Raising a lower bound with batches of operators: 8 electrons in 7 orbitals of dimethylamine with its N–H7 bond stretched to 2.60 Å

Dimethylamine (C₂H₇N, SMILES CNC, with its heavy atoms numbered from the left), with its N–H7 bond stretched from 1.02 to 2.60 Å. Bond lengths in Å: C1–N, N–C3 1.45. We keep 8 electrons in 7 atom-centred combinations of RHF/cc-pVDZ orbitals, and freeze the other 18. They are 1 = sp(C1→N), 2 = sp(N→C1), 3 = sp(N→C3), 4 = sp(C3→N), 5 = sp(N), 6 = p(N→H7), 7 = s(H7).

Let a_p and b_p remove an up and a down electron from orbital p, and E_pq = a_p†a_q + b_p†b_q. Then H = Σ h_pq E_pq + ½ Σ (pq|rs) (E_pq E_rs − δ_qr E_ps) is defined by these rounded integrals, with h_pq = h_qp and (pq|rs) = (qp|rs) = (rs|pq). Any others are set to zero. That can drop small repulsion integrals, apart from their mean field, which we add to h. With that and the rounding, this H is only a model of the active space. Energies are in millihartree.
h11 = −2865, h22 = −4361, h33 = −4361, h44 = −2865, h55 = −4053, h66 = −3898, h77 = −1873, h12 = −471, h13 = −117, h14 = −62, h15 = −135, h16 = 20, h17 = −10, h23 = −115, h24 = −117, h25 = −125, h26 = −2, h27 = 8, h34 = −471, h35 = −125, h36 = −2, h37 = 8, h45 = −135, h46 = 20, h47 = −10, h56 = −30, h57 = −17, h67 = 88
(11|11) = 770, (11|22) = 523, (11|33) = 390, (11|44) = 268, (11|55) = 362, (11|66) = 388, (11|77) = 176, (22|22) = 959, (22|33) = 748, (22|44) = 390, (22|55) = 649, (22|66) = 681, (22|77) = 208, (33|33) = 959, (33|44) = 523, (33|55) = 649, (33|66) = 681, (33|77) = 208, (44|44) = 770, (44|55) = 362, (44|66) = 388, (44|77) = 176, (55|55) = 778, (55|66) = 621, (55|77) = 216, (66|66) = 665, (66|77) = 226, (77|77) = 555
(12|12) = 16, (15|15) = 9, (23|23) = 69, (25|25) = 53, (26|26) = 66, (34|34) = 16, (35|35) = 53, (36|36) = 66, (45|45) = 9, (56|56) = 77
(11|12) = 25, (11|13) = −17, (11|14) = −7, (11|15) = −38, (11|16) = −10, (11|17) = −8, (11|23) = 18, (11|24) = 15, (11|25) = 27, (11|35) = −27, (11|36) = −7, (11|56) = −8, (11|67) = −10, (22|12) = 18, (22|13) = 8, (22|23) = 25, (22|24) = 25, (22|25) = 44, (22|34) = −10, (22|35) = −34, (22|36) = −10, (22|45) = 20, (22|46) = 6, (22|56) = −6, (22|67) = −30, (33|12) = −10, (33|13) = 25, (33|15) = 20, (33|16) = 6, (33|23) = 25, (33|24) = 8, (33|25) = −34, (33|26) = −10, (33|34) = 18, (33|35) = 44, (33|56) = −6, (33|67) = −30, (44|13) = 15, (44|14) = −7, (44|23) = 18, (44|24) = −17, (44|25) = −27, (44|26) = −7, (44|34) = 25, (44|35) = 27, (44|45) = −38, (44|46) = −10, (44|47) = −8, (44|56) = −8, (44|67) = −10, (55|12) = −11, (55|13) = 19, (55|15) = 31, (55|23) = −58, (55|24) = 19, (55|25) = 15, (55|26) = −12, (55|34) = −11, (55|35) = 15, (55|36) = −12, (55|45) = 31, (55|67) = −24, (66|13) = 14, (66|15) = 14, (66|24) = 14, (66|25) = 17, (66|26) = 6, (66|35) = 17, (66|36) = 6, (66|45) = 14, (66|56) = 12, (66|67) = −25, (77|26) = 10, (77|36) = 10, (77|56) = 22, (77|67) = −13
(12|23) = 7, (12|35) = −9, (13|25) = −7, (13|35) = 9, (15|23) = −10, (15|35) = 9, (23|25) = −16, (23|34) = 7, (23|35) = −16, (23|45) = −10, (23|56) = −7, (24|25) = 9, (24|35) = −7, (25|34) = −9, (25|35) = −34, (25|36) = −7, (25|45) = 9, (26|35) = −7, (26|36) = 28, (26|56) = 36, (36|56) = 36

E₀ is the lowest energy of this finite-basis H for 8 electrons with total spin 0. ⟨H⟩ is linear in the moments γ_pq = ⟨E_pq⟩ and Γ(pq|rs) = ⟨E_pq E_rs⟩ − δ_qr γ_ps, the spin-free one- and two-electron reduced density matrices (RDMs). As H is real, we can take the state to be real, with γ_pq = γ_qp and Γ(pq|rs) = Γ(rs|pq) = Γ(qp|sr). Minimizing ⟨H⟩ over all values of the moments that meet a chosen set of necessary conditions is a semidefinite program, and gives a lower bound (the variational 2-RDM method, or bootstrap).

Our operators are the excitations E_pq, the triplet excitations M_pq = √6 b_p†a_q, the singlet pairs S_pq = b_q a_p + b_p a_q, the triplet pairs T_pq = √6 a_q a_p, the hole pairs S† and T†, and c_p = √2 a_p and c†. The square roots only clear fractions. Averaging a state over all directions of its spin leaves γ and Γ unchanged, so we always do so, for trial states too. Then γ and Γ determine the averages of our operators' products.

The N-representability conditions that we impose are:
- Sum rules, two for the number of electrons and one for the total spin: Σ γ_pp = 8, Σ_r Γ(pq|rr) = 7γ_pq and Σ_r Γ(pr|rq) = −2γ_pq.
- Box bounds: 0 ≤ γ_pp ≤ 2, 0 ≤ Γ(pp|qq) ≤ 4, and any other γ is within ±1 and Γ within ±2.
- ⟨A†A⟩ ≥ 0 for each single operator A above.
- The square O†O has ⟨O†O⟩ ≥ 0 for every real combination O of the operators in a chosen basis, so that their moment matrix ⟨A†B⟩ is positive semidefinite. It has a block for each type of operator, and the constant 1 counts as type E. Complete blocks give the P (S, T), Q (S†, T†) and G (E, M) conditions.

This H is small enough to diagonalize, so we do that first. To make a trial state, we take the main kets of the exact lowest state, and optimize and round their amplitudes. This trial state, which we don't normalize, gives an upper bound. In its kets, pq creates the singlet pair a_p†b_q† + a_q†b_p†, and pp creates a_p†b_p†.
ψ = 50|12 33 55 67⟩ + 50|22 34 55 67⟩ + 49|12 34 55 67⟩ + 43|22 33 55 67⟩ + 38|11 33 55 67⟩ + 38|22 44 55 67⟩ + 37|11 34 55 67⟩ + 37|12 44 55 67⟩ + 24|11 44 55 67⟩ + 24|22 33 55 77⟩ + 22|12 33 55 77⟩ + 22|22 34 55 77⟩ + 19|12 34 55 77⟩ + 15|11 33 55 77⟩ + 15|22 44 55 77⟩ + 13|12 34 55 66⟩ + 12|12 33 55 66⟩ + 12|22 34 55 66⟩ + 11|11 34 55 77⟩ + 11|12 44 55 77⟩ + 10|11 33 55 66⟩ + 10|11 34 55 66⟩ + 10|12 44 55 66⟩ + 10|22 33 55 66⟩ + 10|22 44 55 66⟩ + 7|11 44 55 66⟩ + 6|11 44 55 77⟩ − 4|12 33 47 55⟩ − 4|17 22 33 55⟩ − 4|17 22 34 55⟩ − 4|22 33 47 55⟩ + 3|11 27 33 55⟩ − 3|11 33 57 66⟩ − 3|12 33 57 66⟩ − 3|12 34 57 66⟩ + 3|13 27 46 55⟩ + 3|16 24 37 55⟩ + 3|17 26 33 55⟩ − 3|22 33 57 66⟩ − 3|22 34 57 66⟩ + 3|22 36 47 55⟩ + 3|22 37 44 55⟩ − 3|22 44 57 66⟩ + 2|11 27 34 55⟩ − 2|11 33 47 55⟩ − 2|11 34 57 66⟩ + 2|11 36 47 55⟩ − 2|11 44 57 66⟩ + 2|12 37 44 55⟩ − 2|12 44 57 66⟩ − 2|13 22 55 67⟩ − 2|14 22 55 67⟩ − 2|14 33 55 67⟩ − 2|17 22 44 55⟩ + 2|17 26 44 55⟩ − 2|24 33 55 67⟩ − |11 22 34 67⟩ − |12 33 44 67⟩ + |12 33 47 56⟩ − |12 33 66 77⟩ − |12 34 66 77⟩ + |14 22 33 67⟩ − |15 22 33 67⟩ + |17 22 34 56⟩ − |22 33 45 67⟩ − |22 34 66 77⟩
Its energy is U ≈ −17816.298, and its correlation energy, counted from the determinant of its most occupied natural orbitals, is 141. The orbitals hold 0.88, 1.12, 1.12, 0.88, 2.00, 0.96 and 1.04 electrons. By the gap we mean U minus the lower bound, and by a gain or loss a rise or fall of the lower bound. We also solve with complete blocks beforehand, and use that bound and E₀ to judge our progress and decide when to stop.

We start from 67 operators, and add 26 by a quick search that, after each solve, takes the candidate with the highest estimated gain per operator. That gives this basis:
Complete blocks: c, c†
Block E: all but E13, E14, E16, E17, E25, E26, E27, E35, E36, E37, E41, E42, E45, E46, E47, E51, E57, E65, E72, E73 and E75
Block M: M11, M12, M21, M22, M33, M34, M43, M44, M51, M52, M53, M54, M55, M66, M67, M76, M77
Block S: S11, S12, S14, S22, S33, S34, S44, S55, S66, S67, S77
Block S†: all but S14†, S15†, S16†, S17†, S26†, S27†, S36†, S37†, S45†, S46†, S47† and S57†
Block T: T12, T34, T67
Block T†: T12†, T34†, T67†
The bound is then −17995.0.

For a large molecule, one solve for each operator is too slow, so here we add batches of up to 9. A candidate is an operator or small group that would give its block a negative eigenvalue at the minimizer, and its square is that of the lowest eigenvector. In each round we shortlist up to 80 candidates, by cheap estimates that use ψ. Choices are made before rounding, and ties or very near ties are broken arbitrarily. Gains, losses and computed bounds follow from the rounded gaps, so a very small gain or loss shows as zero. Moments, matrix entries, weights and other diagnostics are each rounded from unrounded values, so they can disagree in the last digits, or show as zero when small. Numbers are computed in floating point unless they are called proved. Proved bounds are rounded outwards, and the windows between them come from the printed numbers, as do percentages. By the minimizer we mean the optimal moments, taken near their analytic centre if they aren't unique.

If a square averages to −v at the minimizer, forcing it up to zero should raise the bound by about kv²/2, where k is its stiffness. A new operator often gains more than that, since it allows other squares too. One extra solve gives the stiffness of every square: 1/k = gᵀ(∇²Φ)⁻¹g, where g is the gradient of that average with respect to the independent moments, and Φ = −μ Σ log det is the interior-point solver's barrier, summed over the blocks and scalar inequalities, at the central path's point with μ = gap/200.

Candidates can overlap, if they push the minimizer the same way. With C_ij = g_iᵀ(∇²Φ)⁻¹g_j, the overlap of two is C_ij/√(C_ii C_jj), and a batch's joint estimate is the maximum of w·v − wᵀCw/2 over weights w ≥ 0. We fill batches in several ways: by violation per operator, by estimate per operator, by whatever adds most to the joint estimate per operator, and by estimate within each of the two most promising blocks, if that gives a full batch that is new. To offset the factors √6, we divide the violations in blocks M, T and T† by 3 before comparing them. We then solve again for each batch and keep the best. The gains of single candidates and pairs are shown only for comparison, and the pairs are mostly those with the lowest and highest overlaps.

The dual solution is a certificate: it writes ⟨H⟩ as the bound plus nonnegative terms, such as weighted squares. A term's slack is its value in ψ, so the slacks add up to the gap and show where the bound, or ψ, falls short. In a tight certificate, an operator's square can therefore have a large weight only if the operator nearly annihilates ψ. A certificate's split into squares isn't unique, so squares that we quote in different places can come from different splits.

Round 1. The gap is 178.7.
Terms with most slack, taking at most one from each block: the square of E62 + 0.93 E63 + 0.61 E56 − 1.86 + … with weight 34 has 37; the square of M53 + 0.98 M52 − 0.85 M66 + 0.47 M43 + … with weight 28 has 32.
The off-diagonal moments that lower the minimizer's energy most, relative to ψ, are Γ(26|63) = −0.51 (−0.01 in ψ; coefficient 56 in ⟨H⟩, counting every term with this moment), Γ(26|65) = −0.36 (−0.01 in ψ; coefficient 72 in ⟨H⟩), Γ(36|65) = −0.35 (−0.01 in ψ; coefficient 72 in ⟨H⟩) and Γ(23|55) = 0.21 (0.05 in ψ; coefficient −116 in ⟨H⟩).
The candidates in any of the batches:
add | lowest eigenvector of the enlarged matrix | eigenvalue −v | eigenvector's square in ψ | k | kv²/2 | gain
E14 | 0.6 E14 + 0.3 E54 + 0.3 E55 − 0.3 E22 + … | −0.67 | 0.049 | 10 | 2.2 | 14.5
E16 | 0.5 E16 + 0.4 E56 − 0.4 E21 + 0.4 E53 + … | −0.41 | 0.23 | 9.4 | 0.8 | 5.3
E17 | 0.6 E17 + 0.4 E56 + 0.4 E63 + 0.3 E12 + … | −0.55 | 0.30 | 4.1 | 0.6 | 3.5
E25 | 0.7 E15 + 0.5 E25 − 0.3 E43 − 0.2 E61 + … | −0.36 | 0.29 | 13 | 0.8 | 7.6
E35 | 0.5 E35 + 0.5 E15 + 0.3 E61 − 0.3 E31 + … | −0.40 | 0.67 | 12 | 1.0 | 8.0
E41 | 0.6 E41 + 0.3 E55 − 0.3 E33 + 0.3 E66 + … | −0.53 | 0.057 | 7.2 | 1.0 | 6.4
E45 | 0.5 E15 − 0.5 E45 − 0.3 E43 + 0.3 E11 + … | −0.32 | 0.69 | 26 | 1.3 | 10.8
E51 | 0.7 E51 + 0.3 E53 − 0.3 E34 − 0.3 E54 + … | −1.4 | 0.07 | 7.0 | 6.9 | 20.0
E65 | 0.5 E65 + 0.4 E71 + 0.4 E62 + 0.3 E63 + … | −0.45 | 0.67 | 44 | 4.5 | 14.9
E73 | 0.6 E73 − 0.5 E71 − 0.3 E74 + 0.2 E63 + … | −0.85 | 0.23 | 3.1 | 1.1 | 6.0
M25 | 0.4 M54 − 0.4 M53 − 0.4 M51 − 0.3 M25 + … | −0.25 | 0.53 | 57 | 1.8 | 6.2
M35 | 0.4 M35 + 0.4 M67 − 0.3 M76 − 0.3 M34 + … | −0.49 | 0.55 | 25 | 3.0 | 9.1
S13 | 0.6 S13 + 0.4 S67 − 0.4 S14 − 0.4 S77 + … | −0.54 | 0.13 | 37 | 5.4 | 5.9
S23 | 0.6 S23 + 0.4 S77 − 0.4 S67 − 0.4 S14 + … | −0.36 | 0.13 | 88 | 5.7 | 5.6
S24 | 0.6 S24 + 0.4 S67 − 0.4 S14 − 0.4 S77 + … | −0.57 | 0.14 | 40 | 6.5 | 6.1
S14† | 0.6 S14† + 0.3 S35† + 0.2 S13† + 0.2 S24† + … | −0.70 | 0.14 | 4.1 | 1.0 | 10.3
S26† | 0.6 S26† + 0.5 S56† − 0.4 S35† − 0.3 S11† + … | −0.59 | 0.17 | 7.6 | 1.3 | 11.4
S36† | 0.6 S36† − 0.5 S44† − 0.3 S25† + 0.3 S56† + … | −0.74 | 0.18 | 5.7 | 1.6 | 8.8
S57† | 0.6 S57† + 0.4 S77† − 0.4 S66† + 0.4 S55† + … | −0.62 | 0.036 | 0.41 | 0.1 | 0.9
T13, T24 | 0.6 T12 + 0.5 T24 − 0.5 T13 − 0.4 T34 | −0.52 | 0.018 | 29 | 3.9 | 3.8
Some pairs of them:
one | other | overlap | gain from both
E65 | M35 | 0.16 | 21.1
M25 | M35 | −0.42 | 18.0
S13 | S24 | 0.65 | 8.1
S23 | S24 | 0.40 | 10.0
The batches:
filled by | candidates | sum of estimates | joint estimate | gain
most violated | E51; E73; S36†; S14†; E14; S57†; S26†; S24; E17 | 21.3 | 22 | 88.2
highest estimates | E51; S24; S23; S13; E65; M35; E14; T13, T24 | 38.1 | 23 | 55.9
best joint estimate | E51; S24; E65; E14; S23; S36†; M35; M25; S26† | 33.5 | 28 | 85.4
block E only | E51; E65; E14; E45; E73; E41; E35; E25; E16 | 19.6 | 15 | 65.0
We keep E14, E17, E51, E73, S24, S14†, S26†, S36† and S57†. The operator E73 − 1.1 E74 takes an electron from the antibonding combination of sp(N→C3) and sp(C3→N), φ3 − 1.1φ4 (where φ_p is orbital p), which holds only 0.02 electrons. So its square averages to only 0.036 in ψ, against 0.58 for E73 alone. The new certificate has E73 in the square of E74 − 0.83 E73 − 0.08 E63 − 0.11 + …, with weight 20, and its cross terms with E73 supply 3.6 of the coefficient 16 of γ37 in ⟨H⟩.

Round 2. The gap is 90.5.
Terms with most slack: the square of S56† + 0.69 S26† + 0.67 S36† − 0.27 S35† + … with weight 42 has 16; the square of E77 + 0.91 E44 + 0.85 E11 − 3.27 + … with weight 115 has 11; the square of c1 + 0.99 c4 − 0.85 c3 − 0.83 c2 + … with weight 27 has 6.
Off the diagonal, the energy is lowered most by γ45 = 0.08 (−0.01 in ψ; coefficient −270 in ⟨H⟩), Γ(23|55) = 0.18 (0.05 in ψ; coefficient −116 in ⟨H⟩), Γ(26|63) = −0.25 (−0.01 in ψ; coefficient 56 in ⟨H⟩) and γ15 = 0.04 (−0.01 in ψ; coefficient −270 in ⟨H⟩).
The candidates in any of the batches:
add | eigenvector | −v | in ψ | k | kv²/2 | gain
E16 | 0.6 E16 + 0.4 E14 + 0.3 E24 − 0.3 E66 + … | −0.52 | 0.17 | 11 | 1.5 | 4.3
E27 | 0.6 E27 − 0.5 E23 + 0.3 E66 + 0.3 E24 + … | −0.77 | 0.11 | 1.5 | 0.4 | 1.4
E72 | 0.7 E72 + 0.4 E52 − 0.4 E32 − 0.2 E71 + … | −1.2 | 0.18 | 3.1 | 2.2 | 6.8
M16 | 0.5 M67 − 0.5 M16 − 0.3 M76 + 0.3 M77 + … | −0.59 | 0.32 | 4.1 | 0.7 | 2.6
M25 | 0.4 M43 + 0.4 M67 + 0.3 M51 + 0.2 M25 + … | −0.078 | 0.10 | 180 | 0.5 | 1.8
M35 | 0.5 M34 − 0.3 M54 − 0.3 M12 − 0.2 M35 + … | −0.13 | 0.14 | 200 | 1.7 | 4.1
M37 | 0.6 M37 − 0.5 M43 + 0.4 M22 − 0.3 M33 + … | −2.2 | 0.60 | 1.0 | 2.4 | 3.5
M45 | 0.5 M34 − 0.4 M33 − 0.3 M54 + 0.2 M45 + … | −0.092 | 0.11 | 230 | 1.0 | 2.4
M46 | 0.6 M67 − 0.5 M46 + 0.3 M21 + 0.2 M11 + … | −0.73 | 0.37 | 1.7 | 0.5 | 1.4
M47 | 0.5 M47 + 0.5 M34 + 0.4 M44 − 0.3 M55 + … | −1.1 | 0.53 | 1.6 | 1.0 | 2.5
M56 | 0.7 M56 + 0.6 M76 + 0.2 M52 + 0.2 M43 + … | −0.56 | 0.013 | 8.1 | 1.3 | 2.2
M73 | 0.6 M73 − 0.4 M34 + 0.4 M22 − 0.3 M33 + … | −2.0 | 0.74 | 0.77 | 1.5 | 3.6
S23 | 0.6 S23 + 0.5 S77 − 0.4 S24 − 0.3 S67 + … | −0.17 | 0.024 | 83 | 1.2 | 1.2
S37 | 0.6 S37 + 0.6 S33 − 0.5 S44 + 0.2 S66 + … | −0.87 | 0.28 | 6.7 | 2.5 | 2.6
S47 | 0.7 S47 + 0.5 S33 − 0.4 S44 + 0.3 S66 + … | −1.2 | 0.23 | 5.3 | 3.8 | 3.9
S16† | 0.6 S16† − 0.5 S66† + 0.4 S26† + 0.3 S77† + … | −0.73 | 0.12 | 2.7 | 0.7 | 10.6
S27† | 0.6 S27† − 0.5 S23† + 0.5 S25† + 0.1 S14† + … | −1.1 | 0.24 | 0.59 | 0.4 | 1.3
S37† | 0.6 S37† + 0.5 S33† − 0.5 S44† + 0.3 S66† + … | −0.90 | 0.19 | 4.5 | 1.8 | 3.6
S46† | 0.6 S46† + 0.5 S36† − 0.3 S33† + 0.3 S26† + … | −0.52 | 0.10 | 13 | 1.8 | 10.7
S47† | 0.7 S47† + 0.6 S33† − 0.3 S44† + 0.3 S66† + … | −1.3 | 0.19 | 4.8 | 4.1 | 4.5
T37†, T47† | 0.7 T34† + 0.5 T47† + 0.5 T37† + 0.04 T12† + … | −1.1 | 0.03 | 12 | 7.3 | 4.3
Some pairs of them:
one | other | overlap | gain from both
E16 | M47 | −0.04 | 7.1
E27 | M47 | −0.41 | 3.9
S37 | S37† | 0.76 | 4.0
S47 | S47† | 0.93 | 5.0
The batches:
filled by | candidates | sum of estimates | joint estimate | gain
most violated | S47†; S47; E72; S27†; S37†; S37; E27; S16†; M37 | 18.3 | 6.5 | 26.4
highest estimates | S47†; T37†, T47†; S47; S37; M37; E72; S37†; S46† | 25.9 | 10 | 24.1
best joint estimate | S47†; T37†, T47†; M35; E16; S23; S46†; M25; M56 | 19.4 | 16 | 27.9
block M only | M37; M35; M73; M56; M45; M47; M16; M25; M46 | 10.6 | 8.9 | 20.8
We keep E16, M25, M35, M56, S23, S46†, S47†, T37† and T47†.

Round 3. The gap is 62.6.
Slack in each block or other part of the certificate, leaving out any that rounds to zero: E 23, M 10, S 3, S† 18, c 5, c† 4.
Off the diagonal, the energy is lowered most by γ45 = 0.04 (−0.01 in ψ; coefficient −270 in ⟨H⟩), γ15 = 0.03 (−0.01 in ψ; coefficient −270 in ⟨H⟩), Γ(23|55) = 0.13 (0.05 in ψ; coefficient −116 in ⟨H⟩) and γ23 = 0.06 (0.02 in ψ; coefficient −230 in ⟨H⟩).
The candidates in any of the batches:
add | eigenvector | −v | in ψ | k | kv²/2 | gain
E26 | 0.6 E26 + 0.4 E16 + 0.3 E56 + 0.3 E67 + … | −0.30 | 0.14 | 10 | 0.5 | 6.4
E27 | 0.6 E27 − 0.5 E66 + 0.3 E17 + 0.2 E33 + … | −0.52 | 0.063 | 1.5 | 0.2 | 1.7
E57 | 0.7 E57 − 0.3 E55 + 0.3 E21 + 0.2 E12 + … | −0.33 | 0.049 | 0.36 | <0.1 | 0.7
E72 | 0.6 E72 + 0.6 E52 − 0.3 E66 − 0.2 E71 + … | −0.82 | 0.12 | 2.7 | 0.9 | 5.4
M15 | 0.5 M25 + 0.5 M15 − 0.4 M76 + 0.4 M67 + … | −0.24 | 0.069 | 17 | 0.5 | 1.3
M16 | 0.7 M67 − 0.5 M16 + 0.3 M77 − 0.2 M11 + … | −0.56 | 0.30 | 5.0 | 0.8 | 2.1
M26 | 0.6 M76 + 0.5 M26 − 0.4 M67 + 0.3 M66 + … | −0.51 | 0.33 | 5.2 | 0.7 | 1.6
M37 | 0.6 M21 + 0.5 M34 + 0.4 M11 − 0.3 M37 + … | −0.20 | 0.17 | 4.9 | 0.1 | 0.5
M45 | 0.5 M35 − 0.5 M21 + 0.4 M45 − 0.3 M11 + … | −0.11 | 0.032 | 75 | 0.5 | 0.9
M57 | 0.7 M57 − 0.5 M22 − 0.2 M12 + 0.2 M77 + … | −1.2 | 0.06 | 0.13 | 0.1 | 2.1
M61 | 0.8 M76 − 0.5 M61 + 0.3 M56 − 0.2 M11 + … | −0.48 | 0.34 | 3.2 | 0.4 | 1.3
M62 | 0.7 M67 + 0.5 M62 − 0.4 M76 − 0.2 M66 + … | −0.78 | 0.47 | 6.6 | 2.0 | 3.3
M63 | 0.5 M76 − 0.4 M11 − 0.4 M21 − 0.2 M63 + … | −0.083 | 0.10 | 31 | 0.1 | 0.7
M65 | 0.7 M67 − 0.3 M52 + 0.3 M77 − 0.2 M65 + … | −0.11 | 0.12 | 91 | 0.6 | 2.1
S13 | 0.6 S13 + 0.4 S44 + 0.4 S12 − 0.3 S11 + … | −0.088 | 0.0086 | 260 | 1.0 | 2.0
S17 | 0.7 S17 + 0.6 S66 + 0.3 S12 − 0.2 S24 + … | −0.38 | 0.20 | 0.46 | <0.1 | 0.3
S26 | 0.6 S26 + 0.5 S77 − 0.3 S67 − 0.3 S22 + … | −0.25 | 0.17 | 28 | 0.9 | 1.9
S27 | 0.5 S66 + 0.5 S27 − 0.4 S24 − 0.3 S12 + … | −0.23 | 0.16 | 0.91 | <0.1 | 0.1
S35 | 0.5 S34 + 0.5 S77 − 0.3 S33 + 0.1 S35 + … | −0.015 | 0.031 | 570 | 0.1 | 0.3
S36 | 0.5 S11 − 0.4 S34 + 0.4 S33 − 0.2 S36 + … | −0.026 | 0.042 | 200 | 0.1 | 0.2
S47 | 0.6 S44 − 0.5 S47 − 0.4 S34 − 0.3 S24 + … | −0.12 | 0.10 | 31 | 0.2 | 0.6
S56 | 0.5 S44 − 0.4 S24 + 0.4 S66 − 0.2 S56 + … | −0.020 | 0.021 | 250 | 0.1 | 0.2
S57 | 0.7 S77 − 0.4 S67 − 0.4 S57 − 0.2 S12 + … | −0.16 | 0.13 | 66 | 0.8 | 2.2
S16† | 0.6 S26† + 0.5 S16† + 0.3 S24† + 0.3 S77† + … | −0.33 | 0.061 | 1.3 | 0.1 | 7.6
S17† | 0.6 S17† + 0.6 S66† − 0.3 S36† + 0.3 S67† + … | −0.60 | 0.16 | 2.5 | 0.5 | 1.7
S27† | 0.6 S27† + 0.6 S25† + 0.3 S66† − 0.2 S36† + … | −0.78 | 0.18 | 0.37 | 0.1 | 1.1
T56† | 0.7 T56† − 0.7 T67† + 0.1 T12† − 0.03 T47† + … | −0.47 | 0.016 | 12 | 1.3 | 1.6
Some pairs of them:
one | other | overlap | gain from both
E27 | E57 | −0.15 | 2.7
M16 | M61 | 0.77 | 2.5
M16 | S17† | 0.46 | 3.2
M26 | M62 | 0.84 | 4.1
The batches:
filled by | candidates | sum of estimates | joint estimate | gain
most violated | E72; S27†; S17†; E27; M57; S17; S16†; E57; E26 | 2.4 | 1.6 | 21.7
highest estimates | M62; T56†; S13; E72; S26; S57; M16; M26; M65 | 9.0 | 5.1 | 11.6
best joint estimate | M62; S13; T56†; M45; S26; M15; S57; S47; S17† | 7.7 | 6.2 | 12.5
block M only | M62; M16; M26; M65; M15; M45; M61; M63; M37 | 5.7 | 3.6 | 13.3
block S only | S13; S26; S57; S47; S36; S35; S56; S17; S27 | 3.2 | 2.7 | 11.5
We keep E26, E27, E57, E72, M57, S17, S16†, S17† and S27†. The operator E72 − 1.1 E71 takes an electron from the antibonding combination of sp(N→C1) and sp(C1→N), φ2 − 1.1φ1, which holds only 0.02 electrons. So its square averages to only 0.036 in ψ, against 0.58 for E72 alone. The new certificate has E72 in the square of E71 − 0.72 E72 − 0.57 E77 + 0.89 + …, with weight 20.

Round 4. The gap is 40.9.
Terms with most slack: the square of S55† − 0.8 S56† + 0.78 S25† + 0.71 S35† + … with weight 38 has 5; the square of E11 + E44 + 0.73 E77 − 2.76 + … with weight 137 has 4.4; the square of M44 + 0.89 M34 + 0.89 M11 − 0.81 M43 + … with weight 22 has 2.8.
Off the diagonal, the energy is lowered most by γ45 = 0.04 (−0.01 in ψ; coefficient −270 in ⟨H⟩), Γ(23|55) = 0.13 (0.05 in ψ; coefficient −116 in ⟨H⟩) and γ23 = 0.06 (0.02 in ψ; coefficient −230 in ⟨H⟩).
The candidates in any of the batches:
add | eigenvector | −v | in ψ | k | kv²/2 | gain
E25 | 0.5 E25 + 0.4 E15 + 0.3 E54 + 0.2 E64 + … | −0.030 | 0.017 | 420 | 0.2 | 1.0
E36 | 0.4 E56 + 0.4 E36 − 0.3 E33 − 0.3 E23 + … | −0.068 | 0.067 | 91 | 0.2 | 2.1
E37 | 0.4 E24 − 0.4 E37 − 0.3 E54 − 0.2 E56 + … | −0.076 | 0.075 | 3.7 | <0.1 | 0.6
E37, E47 | 0.5 E37 + 0.5 E47 + 0.3 E17 + 0.3 E27 + … | −0.14 | 0.022 | 8.4 | 0.1 | 2.6
E41 | 0.6 E41 − 0.4 E63 + 0.4 E51 + 0.3 E64 + … | −0.12 | 0.014 | 1.7 | <0.1 | 3.6
E42 | 0.5 E42 + 0.4 E74 + 0.4 E32 − 0.3 E73 + … | −0.13 | 0.027 | 23 | 0.2 | 1.7
E46 | 0.4 E51 + 0.3 E56 + 0.3 E66 − 0.2 E46 + … | −0.038 | 0.045 | 25 | <0.1 | 0.7
E65 | 0.4 E63 − 0.3 E64 + 0.3 E31 + 0.3 E65 + … | −0.072 | 0.070 | 380 | 1.0 | 2.8
E75 | 0.3 E74 − 0.3 E77 − 0.3 E26 + 0.2 E75 + … | −0.045 | 0.051 | 170 | 0.2 | 1.9
M16 | 0.5 M11 − 0.5 M12 + 0.3 M54 + 0.1 M16 + … | −0.032 | 0.031 | 420 | 0.2 | 0.7
M26 | 0.5 M11 − 0.4 M12 − 0.3 M67 − 0.2 M26 + … | −0.046 | 0.039 | 300 | 0.3 | 0.9
M32 | 0.4 M21 + 0.4 M43 − 0.4 M44 + 0.09 M32 + … | −0.012 | 0.021 | 1200 | 0.1 | 0.4
M62 | 0.6 M57 − 0.4 M54 − 0.4 M56 + 0.2 M62 + … | −0.056 | 0.10 | 150 | 0.2 | 0.6
M63 | 0.5 M51 − 0.4 M57 − 0.4 M52 − 0.2 M63 + … | −0.074 | 0.11 | 99 | 0.3 | 0.7
S13 | 0.6 S13 + 0.3 S12 − 0.3 S11 − 0.3 S23 + … | −0.064 | 0.011 | 200 | 0.4 | 1.0
S16, S26 | 0.5 S44 − 0.5 S26 + 0.5 S16 − 0.4 S34 + … | −0.16 | 0.013 | 10 | 0.1 | 0.5
S27 | 0.6 S44 − 0.5 S17 + 0.5 S27 − 0.5 S34 + … | −0.11 | 0.015 | 13 | 0.1 | 0.1
S15† | 0.7 S15† + 0.4 S55† − 0.3 S36† − 0.2 S46† + … | −0.091 | 0.024 | 0.53 | <0.1 | 3.4
S37† | 0.6 S37† + 0.4 S47† + 0.4 S66† − 0.3 S55† + … | −0.20 | 0.030 | 34 | 0.7 | 3.0
S45† | 0.7 S45† + 0.4 S55† + 0.3 S66† + 0.2 S25† + … | −0.075 | 0.029 | 240 | 0.7 | 2.4
Some pairs of them:
one | other | overlap | gain from both
E36 | E46 | −0.68 | 2.8
E41 | S15† | 0.90 | 6.3
M16 | M26 | 0.84 | 1.0
M16 | S15† | 0.00 | 4.0
The batches:
filled by | candidates | sum of estimates | joint estimate | gain
most violated | S37†; E42; E41; S27; S15†; S16, S26; E37; S45† | 1.8 | 1.5 | 15.2
highest estimates | E65; S37†; S45†; S13; M26; M63; M62; M16; E42 | 4.0 | 2.9 | 12.7
best joint estimate | E65; S37†; S13; S45†; E25; E42; M26; M32; E41 | 3.6 | 3.4 | 15.2
block E only | E65; E42; E36; E25; E75; E37, E47; E46; E41 | 1.9 | 1.8 | 15.2
We keep E37, E41, E42, S16, S26, S27, S15†, S37† and S45†. The operator E42 + 1.1 E32 puts an electron into the bonding combination of sp(C3→N) and sp(N→C3), φ4 + 1.1φ3, which already holds 1.98 electrons. So its square averages to only 0.031 in ψ, against 0.65 for E42 alone. The new certificate has E42 in the square of E41 + 0.86 E31 − 0.73 E42 − 0.63 E44 − 0.59 E32 + 2.6 + …, with weight 27, and its cross terms with E42 supply −77 of the coefficient −234 of γ24 in ⟨H⟩.

Round 5. The gap is 25.65.
Terms with most slack: the square of S55† + 0.47 S45† + 0.43 S15† + 0.42 S25† + … with weight 94 has 3.5; the square of E11 + 0.96 E44 + 0.61 E77 − 2.34 + … with weight 121 has 2.4.
The candidates in any of the batches:
add | eigenvector | −v | in ψ | k | kv²/2 | gain
E13 | 0.5 E13 − 0.4 E14 + 0.3 E17 + 0.3 E27 + … | −0.041 | 0.023 | 360 | 0.30 | 0.86
E25 | 0.4 E25 − 0.4 E61 + 0.4 E62 − 0.4 E51 + … | −0.0074 | 0.0094 | 1600 | 0.04 | 0.21
E35 | 0.5 E54 − 0.4 E51 + 0.3 E52 − 0.1 E35 + … | −0.013 | 0.017 | 1400 | 0.12 | 1.06
E36 | 0.4 E51 + 0.4 E56 + 0.3 E36 − 0.3 E33 + … | −0.036 | 0.031 | 10 | 0.01 | 1.04
E45 | 0.4 E54 − 0.4 E53 − 0.3 E51 + 0.1 E45 + … | −0.012 | 0.018 | 2300 | 0.17 | 1.17
E46 | 0.4 E56 − 0.3 E41 + 0.3 E66 − 0.3 E46 + … | −0.029 | 0.028 | 650 | 0.27 | 0.86
E47 | 0.5 E47 + 0.5 E37 − 0.3 E62 + 0.3 E61 + … | −0.037 | 0.017 | 110 | 0.08 | 0.52
E65 | 0.3 E64 − 0.3 E63 + 0.3 E61 − 0.2 E65 + … | −0.037 | 0.037 | 870 | 0.60 | 1.26
E75 | 0.4 E74 − 0.3 E77 − 0.3 E73 + 0.2 E75 + … | −0.031 | 0.034 | 970 | 0.47 | 1.22
M15 | 0.4 M55 − 0.4 M22 + 0.3 M25 + 0.3 M15 + … | −0.012 | 0.021 | 950 | 0.07 | 0.32
M16 | 0.5 M11 − 0.4 M12 − 0.3 M67 + 0.1 M16 + … | −0.018 | 0.018 | 1000 | 0.16 | 0.39
M26 | 0.5 M11 − 0.4 M12 − 0.3 M77 − 0.1 M26 + … | −0.019 | 0.019 | 920 | 0.17 | 0.41
M32 | 0.6 M43 − 0.5 M44 + 0.4 M21 + 0.07 M32 + … | −0.0073 | 0.015 | 3500 | 0.09 | 0.24
M36 | 0.5 M44 − 0.5 M43 − 0.4 M67 − 0.2 M36 + … | −0.032 | 0.025 | 170 | 0.09 | 0.69
M42 | 0.5 M43 + 0.4 M21 + 0.4 M67 − 0.08 M42 + … | −0.011 | 0.020 | 1100 | 0.07 | 0.29
M45 | 0.5 M55 − 0.4 M33 + 0.4 M35 + 0.3 M45 + … | −0.019 | 0.025 | 690 | 0.12 | 0.34
M63, M64 | 0.6 M64 − 0.5 M63 − 0.4 M76 − 0.3 M67 + … | −0.071 | 0.036 | 72 | 0.18 | 0.51
S13 | 0.6 S13 − 0.3 S23 − 0.3 S66 − 0.3 S77 + … | −0.039 | 0.011 | 340 | 0.26 | 0.46
T27† | 0.9 T67† + 0.4 T37† + 0.3 T47† + 0.1 T27† + … | −0.016 | 0.015 | 1100 | 0.14 | 0.18
T35† | 0.8 T67† + 0.6 T35† + 0.1 T37† − 0.05 T12† + … | −0.069 | 0.016 | 36 | 0.09 | 0.19
T45† | 0.8 T67† + 0.6 T45† + 0.1 T37† − 0.07 T34† + … | −0.059 | 0.010 | 42 | 0.07 | 0.19
Some pairs of them:
one | other | overlap | gain from both
E36 | M36 | −0.81 | 1.77
E65 | S13 | −0.02 | 1.74
M16 | M26 | 0.92 | 0.47
T35† | T45† | 0.94 | 0.22
The batches:
filled by | candidates | sum of estimates | joint estimate | gain
most violated | E13; S13; E47; E65; E36; E75; E46; T35†; T45† | 2.15 | 1.4 | 4.78
highest estimates | E65; E75; E13; E46; S13; E45; M16; M26; T27† | 2.54 | 1.6 | 5.13
best joint estimate | E65; E13; E46; E45; M36; T35†; S13; T27†; M32 | 2.01 | 1.9 | 5.03
block E only | E65; E75; E13; E46; E45; E35; E47; E25; E36 | 2.06 | 1.5 | 6.49
block M only | M16; M26; M45; M32; M63, M64; M36; M42; M15 | 0.95 | 0.57 | 3.01
We keep E13, E25, E35, E36, E45, E46, E47, E65 and E75. The operator E45 + 1.1 E35 puts an electron into the bonding combination of sp(C3→N) and sp(N→C3), φ4 + 1.1φ3, which already holds 1.98 electrons. So its square averages to only 0.047 in ψ, against 1.1 for E45 alone.

Round 6. The gap is 19.16.
Terms with most slack: the square of S55† + 0.37 S15† + 0.36 S45† + 0.28 S35† + … with weight 95 has 2.4; the square of E11 − 0.94 E62 − 0.88 E63 + 0.84 E44 + … with weight 16 has 2.1; the square of M33 + 0.84 M22 − 0.7 M34 + 0.59 M43 + … with weight 50 has 1.0.
Off the diagonal, the energy is lowered most by Γ(23|55) = 0.09 (0.05 in ψ; coefficient −116 in ⟨H⟩), γ23 = 0.041 (0.023 in ψ; coefficient −230 in ⟨H⟩) and Γ(25|35) = 0.034 (0.003 in ψ; coefficient −68 in ⟨H⟩).
The candidates in any of the batches:
add | eigenvector | −v | in ψ | k | kv²/2 | gain
M16 | 0.5 M11 − 0.4 M67 − 0.4 M12 + 0.1 M16 + … | −0.015 | 0.018 | 1300 | 0.15 | 0.27
M17 | 0.6 M67 + 0.4 M12 − 0.4 M11 − 0.08 M17 + … | −0.010 | 0.019 | 1500 | 0.08 | 0.16
M23, M27, M37 | 0.7 M67 + 0.3 M12 + 0.3 M77 − 0.3 M11 + … | −0.022 | 0.017 | 1300 | 0.31 | 0.52
M26 | 0.5 M11 − 0.4 M67 − 0.4 M12 − 0.1 M26 + … | −0.015 | 0.017 | 1300 | 0.15 | 0.28
M27, M37 | 0.7 M67 + 0.3 M77 + 0.3 M43 + 0.3 M12 + … | −0.020 | 0.017 | 1200 | 0.24 | 0.42
M36 | 0.5 M44 − 0.4 M67 − 0.4 M43 − 0.1 M36 + … | −0.015 | 0.017 | 1100 | 0.12 | 0.26
M45 | 0.5 M33 − 0.5 M55 + 0.3 M44 − 0.2 M45 + … | −0.0083 | 0.018 | 1300 | 0.04 | 0.23
M46 | 0.5 M44 − 0.5 M67 − 0.4 M43 + 0.1 M46 + … | −0.015 | 0.018 | 1100 | 0.12 | 0.25
M47 | 0.6 M67 + 0.4 M43 − 0.4 M44 − 0.08 M47 + … | −0.010 | 0.019 | 1500 | 0.08 | 0.16
S13 | 0.5 S13 − 0.5 S14 − 0.4 S23 + 0.3 S24 + … | −0.0090 | 0.0061 | 1300 | 0.05 | 0.12
S56 | 0.6 S66 − 0.4 S24 + 0.3 S17 − 0.1 S56 + … | −0.0082 | 0.011 | 620 | 0.02 | 0.06
T16† | 0.7 T12† − 0.6 T67† − 0.4 T34† − 0.06 T16† + … | −0.0042 | 0.011 | 5600 | 0.05 | 0.17
T17† | T67† + 0.2 T37† + 0.2 T34† − 0.08 T17† + … | −0.010 | 0.010 | 2100 | 0.11 | 0.19
T25† | 0.9 T67† + 0.5 T25† + 0.08 T37† + 0.04 T34† + … | −0.014 | 0.011 | 120 | 0.01 | 0.03
T26† | 0.8 T12† − 0.5 T67† − 0.4 T34† + 0.05 T26† + … | −0.0032 | 0.0093 | 7900 | 0.04 | 0.15
T27† | T67† + 0.2 T37† + 0.1 T34† + 0.1 T27† + … | −0.011 | 0.010 | 1900 | 0.11 | 0.19
T35† | 0.8 T67† + 0.5 T35† + 0.04 T34† + 0.03 T37† + … | −0.016 | 0.012 | 120 | 0.02 | 0.04
T36† | 0.8 T34† − 0.6 T12† − 0.2 T67† − 0.05 T36† + … | −0.0017 | 0.0072 | 9900 | 0.01 | 0.07
T46† | 0.8 T34† − 0.6 T12† + 0.05 T46† − 0.04 T37† + … | −0.0019 | 0.0072 | 13000 | 0.02 | 0.09
T56† | 0.8 T56† − 0.5 T67† − 0.3 T34† + 0.2 T12† + … | −0.0037 | 0.0045 | 1000 | 0.01 | 0.03
Some pairs of them:
one | other | overlap | gain from both
M16 | M26 | 0.96 | 0.31
M17 | M45 | 0.03 | 0.38
M36 | M46 | 0.97 | 0.30
T25† | T35† | −0.23 | 0.07
The batches:
filled by | candidates | sum of estimates | joint estimate | gain
most violated | S13; S56; T35†; M26; M36; M46; M16; T25†; T27† | 0.75 | 0.37 | 0.97
highest estimates | M16; M26; M46; M36; M27, M37; T27†; T17†; M47 | 1.08 | 0.34 | 0.82
best joint estimate | M16; M46; T27†; S13; T46†; M23, M27, M37; M45 | 0.80 | 0.49 | 1.22
block M only | M16; M26; M46; M36; M27, M37; M47; M17; M45 | 0.98 | 0.34 | 1.00
block T† only | T27†; T17†; T16†; T26†; T46†; T35†; T36†; T25†; T56† | 0.38 | 0.17 | 0.73
We keep M16, M23, M27, M37, M45, M46, S13, T27† and T46†. The operator M45 + 1.1 M35 puts an electron into the bonding combination of sp(C3→N) and sp(N→C3), φ4 + 1.1φ3, which already holds 1.98 electrons. So its square averages to only 0.14 in ψ, against 3.4 for M45 alone.

With 54 operators added, the bound is −17834.24 and the gap is 17.94. We stop here, because little is left to gain in this way.

To judge what completing one block would gain, we can add up kv²/2 over the negative eigenvectors that it would have at the last minimizer:
block | lowest eigenvalue | Σ kv²/2 | gain
M | −0.047 | 0.46 | 1.63
S | −0.015 | 0.07 | 0.23
T | −0.0015 | 0.01 | 0.01
T† | −0.045 | 0.17 | 0.75
Completing every block, which gives all of P, Q and G, would leave a gap of 15.76. Adding the T1 and T2 conditions as well, ⟨O†O + OO†⟩ ≥ 0 for every cubic O, would leave 5.55.

The sum-of-squares certificate for the conditions that we chose, rounded to rational numbers and verified in exact arithmetic, proves E₀ ≥ −17834.24. These are some of its main squares:
weight | operator | slack
368 | E11 + 0.4 E21 − 0.28 E12 − 1.31 + … | 0.8
331 | E44 + 0.39 E34 − 0.28 E43 − 1.24 + … | 0.7
257 | E33 − 0.45 E34 + 0.35 E43 − 0.93 + … | 0.6
229 | E22 − 0.46 E21 + 0.36 E12 − 0.86 + … | 0.6
86 | M33 − 0.59 M34 + 0.37 M43 + 0.29 M22 + … | 0.8
61 | M22 − 0.66 M21 + 0.4 M12 + 0.16 M11 + … | 0.6
To see why E34 and E33 go together, note that E34|12 34 55 67⟩ = E33|12 33 55 67⟩. These kets have amplitudes 49 and 50 in ψ, so they cancel in E34 − 0.98 E33. Its square averages to 0.060 in ψ, against 1.4 for E34 alone.

With the trial state, we have proved −17834.24 ≤ E₀ ≤ −17816.29, a window of 17.95, or 13% of ψ's correlation energy. Our earlier diagonalization gave E₀ ≈ −17821.68, so the lower bound is off by 12.56 and the upper by 5.39.